Ground-state bootstrap of coupled anharmonic modes

On the whole of ℝ⁴, with ħ = 1, H = ½(p_x² + p_y² + p_z² + p_w²) + V and
  V = 2x² + x⁴ − 2y² + 0.5y⁴ − z² + z⁴ + 0.5w² + w⁴ − 0.25xw² − 0.5xw − 0.1xyz.
Bound the ground energy E₀ on both sides.

Bounds, including derived ones, are rounded outwards (lower ones down, upper ones up). Widths and growth factors come from the printed numbers.

The ground state is invariant under (y, z) → (−y, −z). The partial derivatives of V are
  V_x = 4x³ − 0.1yz − 0.25w² + 4x − 0.5w
  V_y = 2y³ − 0.1xz − 4y
  V_z = 4z³ − 0.1xy − 2z
  V_w = 4w³ − 0.5xw − 0.5x + w
Stationarity, ⟨[H, O]⟩ = 0, gives
  O = xp_x: ⟨p_x²⟩ = 4⟨x⁴⟩ − 0.1⟨xyz⟩ − 0.25⟨xw²⟩ + 4⟨x²⟩ − 0.5⟨xw⟩
  O = yp_y: ⟨p_y²⟩ = 2⟨y⁴⟩ − 0.1⟨xyz⟩ − 4⟨y²⟩
  O = zp_z: ⟨p_z²⟩ = 4⟨z⁴⟩ − 0.1⟨xyz⟩ − 2⟨z²⟩
  O = wp_w: ⟨p_w²⟩ = 4⟨w⁴⟩ − 0.5⟨xw²⟩ − 0.5⟨xw⟩ + ⟨w²⟩
  O = p_x: 4⟨x³⟩ − 0.1⟨yz⟩ − 0.25⟨w²⟩ + 4⟨x⟩ − 0.5⟨w⟩ = 0
  O = p_w: 4⟨w³⟩ − 0.5⟨xw⟩ − 0.5⟨x⟩ + ⟨w⟩ = 0
So E₀ = ⟨ε⟩, with ε = 3x⁴ + 1.5y⁴ + 3z⁴ + 3w⁴ − 0.25xyz − 0.625xw² + 4x² − xw − 4y² − 2z² + w².

Every state has ⟨O†O⟩ ≥ 0, and the ground state also has ⟨O†[H, O]⟩ ≥ 0, as O cannot lower its energy. For O = ∂_x + W, with a polynomial W, these are ⟨P⟩ ≥ 0 and ⟨N⟩ ≥ 0, where
  P = xV_x + W² − W_x, N = ½V_xx − 2WV_x + 0.5|∇W|², and likewise in the other variables.

From below:
  O = ∂_x + 2.2x − 0.1w − 0.1w²: P₁ = 4x⁴ + 0.01w⁴ − 0.1xyz − 0.69xw² + 0.02w³ + 8.84x² − 0.94xw + 0.01w² − 2.2
  O = ∂_y + 0.2y: P₂ = 2y⁴ − 0.1xyz − 3.96y² − 0.2
  O = ∂_z + 0.8z: P₃ = 4z⁴ − 0.1xyz − 1.36z² − 0.8
  O = ∂_w − 0.1x + 1.5w: P₄ = 4w⁴ − 0.5xw² + 0.01x² − 0.8xw + 3.25w² − 1.5
  ε − 0.5P₁ − 0.5P₂ − 0.5P₃ − 0.5P₄ = x⁴ + 0.5y⁴ + z⁴ + 0.995w⁴ − 0.1xyz − 0.03xw² − 0.01w³ − 0.425x² − 0.13xw − 2.02y² − 1.32z² − 0.63w² + 2.35
This equals −0.44 + Σ vᵀGv, where the positive pivots of G's Gaussian elimination show that it is a sum of squares:
  v = (w², z², y², xw, x², w, 1), G = [0.995, 0, 0, 0, −0.11, −0.005, −0.32; 0, 1, 0, 0, 0, 0, −0.6855; 0, 0, 0.5, 0, −0.028, 0, −1.01; 0, 0, 0, 0.22, 0, −0.015, −0.065; −0.11, 0, −0.028, 0, 1, 0, −0.2125; −0.005, 0, 0, −0.015, 0, 0.01, 0; −0.32, −0.6855, −1.01, −0.065, −0.2125, 0, 2.79], pivots ≈ 1.0, 1.0, 0.50, 0.22, 0.99, 0.0090, 0.059
  v = (xy, z), G = [0.056, −0.05; −0.05, 0.051], pivots ≈ 0.056, 0.0064
Hence E₀ ≥ −0.44.

From above:
  O = ∂_x + 2.7x: N₅ = −21.6x⁴ + 0.54xyz + 1.35xw² − 15.6x² + 2.7xw + 5.645
  O = ∂_y + 1.1y: N₆ = −4.4y⁴ + 0.22xyz + 11.8y² − 1.395
  O = ∂_z + 3z: N₇ = −24z⁴ + 0.6xyz + 18z² + 3.5
  O = ∂_w + 2.6w: N₈ = −20.8w⁴ + 2.6xw² + 2.6xw + 0.8w² − 0.25x + 3.88
  −ε − 0.206N₅ − 0.344N₆ − 0.135N₇ − 0.203N₈ + 0.006V_x + 0.003V_w = 1.4496x⁴ + 0.0136y⁴ + 0.24z⁴ + 1.2224w⁴ + 0.024x³ − 0.01792xyz − 0.1809xw² + 0.012w³ − 0.7864x² − 0.0855xw − 0.0592y² − 0.0006yz − 0.43z² − 1.1639w² + 0.07325x − 1.94313
This equals −2.7 + vᵀGv:
  v = (w², z², yz, y², x², w, x, 1), G = [1.2224, 0, 0, 0, 0, 0.006, −0.09045, −0.6; 0, 0.24, 0, −0.002, 0, 0, 0, −0.215; 0, 0, 0.004, 0, 0, 0, −0.00896, −0.0003; 0, −0.002, 0, 0.0136, 0, 0, 0, −0.0296; 0, 0, 0, 0, 1.4496, 0, 0.012, −0.44; 0.006, 0, 0, 0, 0, 0.0361, −0.04275, 0; −0.09045, 0, −0.00896, 0, 0.012, −0.04275, 0.0936, 0.036625; −0.6, −0.215, −0.0003, −0.0296, −0.44, 0, 0.036625, 0.75687], pivots ≈ 1.2, 0.24, 0.0040, 0.014, 1.4, 0.036, 0.017, 0.063
Hence E₀ ≤ 2.7.

Give weight 1 to x, y, z and w and weight 2 to each momentum. Both conditions, for all O up to a total weight, and stationarity, for products of two such O, form a semidefinite program in the moments. Its least and greatest ⟨H⟩ bound E₀, and its duals are checked exactly. The width between the bounds is relative to the zero-point energy, E₀ − min V ≈ 3.68.

constraints | free moments | lower | upper | width | seconds
⟨V⟩ with position moments only | 37 | −2.2514 | none | — | 0.03
weight 2, without ⟨O†[H, O]⟩ ≥ 0 | 33 | −0.28 | none | — | 0.05
weight 2 (19 operators) | 53 | −0.28 | 2.55 | 0.77 | 0.1
weight 3 (55 operators) | 205 | 1.29 | 1.93 | 0.17 | 4

Trial states give E₀ ≤ 1.43 (Hartree product) and E₀ ≤ 1.43 (26 oscillator states a variable).

With constraints left out at weight 3, each bound's distance from the opposite end of the best interval, [1.29, 1.43], grows by the factor in brackets:

restriction | lower | upper
no O above weight 2 mixes variables | 1.29 (×1.0) | 1.93 (×1.0)
⟨O†[H, O]⟩ ≥ 0 only to weight 2, stationarity kept | −0.28 (×12) | 2.55 (×2.0)
⟨O†O⟩ only to weight 2 | −0.28 (×12) | 2.55 (×2.0)
no O of weight 3 acts on x | 1.21 (×1.6) | 2.06 (×1.2)
no O of weight 3 acts on w | 1.14 (×2.1) | 2.18 (×1.4)

The same constraints bound other means. The further columns are uncertified.

mean of | certified at weight 3 | a loose optimum at weight 2, without ⟨O†[H, O]⟩ ≥ 0 | Hartree product state
x | [0.0062, 0.0147] | 0.013 | 0.010
w | [−0.005, 0.010] | 0.0033 | 0.0014
x² | [0.1986, 0.2013] | 0.23 | 0.20
y² | [0.74, 1.72] | 2.03 | 1.38
z² | [0.343, 0.421] | 0.65 | 0.38
w² | [0.2510, 0.2603] | 0.33 | 0.26
x²y² | [0.14, 0.36] | 0.46 | 0.28
z²w² | [0.086, 0.124] | 0.22 | 0.099
y²w² | [0.18, 0.48] | 0.67 | 0.36

The covariance of x² and y² is in [−0.21, 0.22], which leaves its sign open. O = y + 0.01xz has zero mean, ⟨O[H, O]⟩ ≤ 0.5001 and ⟨O²⟩ ≥ 0.7423, so E₁ − E₀ ≤ 0.674 (diagonalization gives 0.231). The variance of x is at least 0.198, so the dipole sum rule makes its polarizability at least 4 × 0.198² ≥ 0.156.